The mixture A₅B in a two-dimensional trap, with Coulomb forces

Five bosons A of mass 1 and one particle B of mass 2 move in ℝ², each with p²/2m + ½mx² (ħ = ω = 1). A pair at distance r has V = 0.5/r for AA and V = 0.5/r for AB. E is the ground-state energy.

Bounds, including those on the pairs' levels, are rounded outwards (lower ones down, upper ones up). The gap and its percentage come from the printed numbers.

The total mass is 5 + 2 = 7. Post's identity makes H − 1 a sum of pair terms ½wp² + ½kr² + V, with k = mm′/7 and w = (m + m′)²/(7mm′). Bazley's projection certifies their levels.
pair | number | k | w | √(wk) | first order | level ≥
AA | 10 | 1/7 | 4/7 | 0.2857 | 0.2857 + 0.6267 | 0.7297
AB | 5 | 2/7 | 9/14 | 0.4286 | 0.4286 + 0.7236 | 0.9723
So E ≥ 1 + 10 × 0.7297 + 5 × 0.9723 = 13.1585.

The internal kinetic energy of A₅ can be reshared, since any normalized mix of pᵢ − P/N, pⱼ − P′/N′ and two species' relative momentum is conjugate to r, with P and P′ their total momenta. A share s from N bosons of total mass M gives like pairs w = 4s/M, and n unlike pairs √w = Σ√(s(N − 1)²/Mn) + √((M + M′)²/7MM′n). A gives 0.72 (was 5/7) to AA and 0.28 (was 2/7) to AB (0.28 s to optimize).
pair | w, rounded down | √(wk) | first order | level ≥
AA | 0.72 × 4/5 ≥ 0.57600 | 0.2869 | 0.2869 + 0.6254 | 0.7306
AB | [√(0.28 × 16/25) + √(7/50)]² ≥ 0.63598 | 0.4263 | 0.4263 + 0.7255 | 0.9705
Now E ≥ 1 + 10 × 0.7306 + 5 × 0.9705 = 13.1585.

From above take exp(−½Σar²), with a = 0.067 for AA and 0.17 for AB. A pair has ⟨r²⟩ = R and ⟨1/r⟩ = √(π/R), where R is its resistance in a network of conductances a. Modes within A have stiffness 5 × 0.067 + 1 × 0.17 = 0.505. Energies are rounded up.
pair | R | (1/2)a(1/m + 1/m′) | (1/2)kR | ⟨V⟩ | all such pairs
AA | 2/0.505 ≈ 3.960 | 0.0670 | 0.2829 | 0.4454 | 7.9530
AB | (4/5)/0.505 + 1/0.8500 ≈ 2.7606 | 0.1275 | 0.3944 | 0.5334 | 5.2765
With the centre of mass, E ≤ 14.2295.

So 13.1585 ≤ E ≤ 14.2295. The gap 1.0710 is 15% of the trial state's Σ|⟨V⟩| = 7.12, and resharing gained nothing. Gaussians of the unrounded widths overshoot the reshared levels by totals of 0.7042 for AA and 0.3624 for AB, leaving 0.0044 for the trial state's extra kinetic energy and rounding.

Scaling every V gives:
V for AB | A's share to AB | Post | reshared | upper
0.1/r | 0.3 | 7.814 | 7.815 | 7.889
2/r | 0.28 | 25.555 | 25.555 | 31.346